Temple and Schur bounds for Cr₄Gd as a centred tetrahedron

Sites 1, 2, 3, 4 are Cr³⁺ (s = 3/2); site 5 is Gd³⁺ (s = 7/2). H = Σ J Sᵢ·Sⱼ over 10 bonds (model values, cm⁻¹):
J = 16 on 1–2, 1–3, 2–3, 2–4
J = 12 on 3–4
J = 11 on 1–4
J = 1 on 1–5, 2–5, 3–5, 4–5
Bound E(S), the lowest energy of total spin S, and find the ground state's spin.

Bounds are rounded outwards (lower ones down, upper ones up), and the terms of Schur's sum are rounded up. Errors and differences come from the printed numbers.

With S(…) summing spins, H is H₀ = 16 S₁·S₃ + 11 S(1,3)·S₄ + 16 S(1,3,4)·S₂ + S(1,2,3,4)·S₅ plus V = S₃·S₄. If S(1,3), S(1,3,4) and S(1,2,3,4) have spins a, b and c, H₀ has Kambe's levels ε = 2.5 a(a+1) − 2.5 b(b+1) + 7.5 c(c+1) + 0.5 S(S+1) − 118.5. Also S₃·S₄ ≥ −(3/2)×(3/2 + 1) = −3.75.

By Weyl, a sector's nth level is at least its nth ε − 3.75; ρ is this bound for n = 2. Its first Kambe state has ⟨H⟩ = η ≥ E, where each bond of V adds J × projection factors × the dot product of the groups it joins. V's squared elements w to other states follow from 6j symbols, and only nonzero ones are listed. Temple gives E ≥ η − Σw/(ρ − η) if η < ρ. The Schur complement gives E ≥ L if L < ρ and Σ w/(ε − 3.75 − L) ≤ η − L.

S = 7/2, 44 multiplets: (a, b, c) = (0, 3/2, 0) at ε = −120, (1, 3/2, 0) at −115, (1, 5/2, 1) at −112.5, (2, 3/2, 0) at −105, …
  η = −120 + 0 = −120, and ρ = −118.75.
  To (1, 3/2, 0) at −115: w = 75/16 = 4.6875
  Temple: E ≥ −120 − 4.6875/1.25 ≥ −123.750.
  Schur: L = −121.629 works, as 4.6875/2.879 ≤ 1.6282 ≤ 1.629.

S = 5/2, 40 multiplets: (a, b, c) = (1, 5/2, 1) at ε = −116, (0, 3/2, 1) at −108.5, (2, 5/2, 1) at −106, (1, 3/2, 1) at −103.5, …
  η = −116 + 1×(1/2)×(3/2) = −115.25, and ρ = −112.25.
  To (2, 5/2, 1) at −106: w = 63/20 = 3.15
  Temple: E ≥ −115.25 − 3.15/3 ≥ −116.300.
  Schur: L = −115.773 works, as 3.15/6.023 ≤ 0.523 ≤ 0.523.

Diagonalization certifies −120.89639 ≤ E(7/2) ≤ −120.89638. Errors from that upper end, relative to η − E ≈ −120 + 120.89638 = 0.89638, with Schur and Ritz keeping the lowest Kambe states exactly:
  Weyl: ≥ −123.75 (318%)
  Temple: ≥ −123.750 (318%)
  1 state: ≥ −121.629 (82%), ≤ −120 (100%)
  2 to 3 states: ≥ −120.9009 (0.50%), ≤ −120.872 (2.7%)
  5 states: ≥ −120.89639 (<0.01%), ≤ −120.89633 (<0.01%)

For other spins Weyl gives E(9/2) ≥ −111.75 from (1, 5/2, 1), E(3/2) ≥ −99.75 from (2, 7/2, 2), E(11/2) ≥ −83.75 from (2, 7/2, 2), and no less for the rest. So S = 7/2 is lowest, by between −115.773 + 120.89638 = 5.12338 and −115.25 + 120.89639 = 5.64639 cm⁻¹.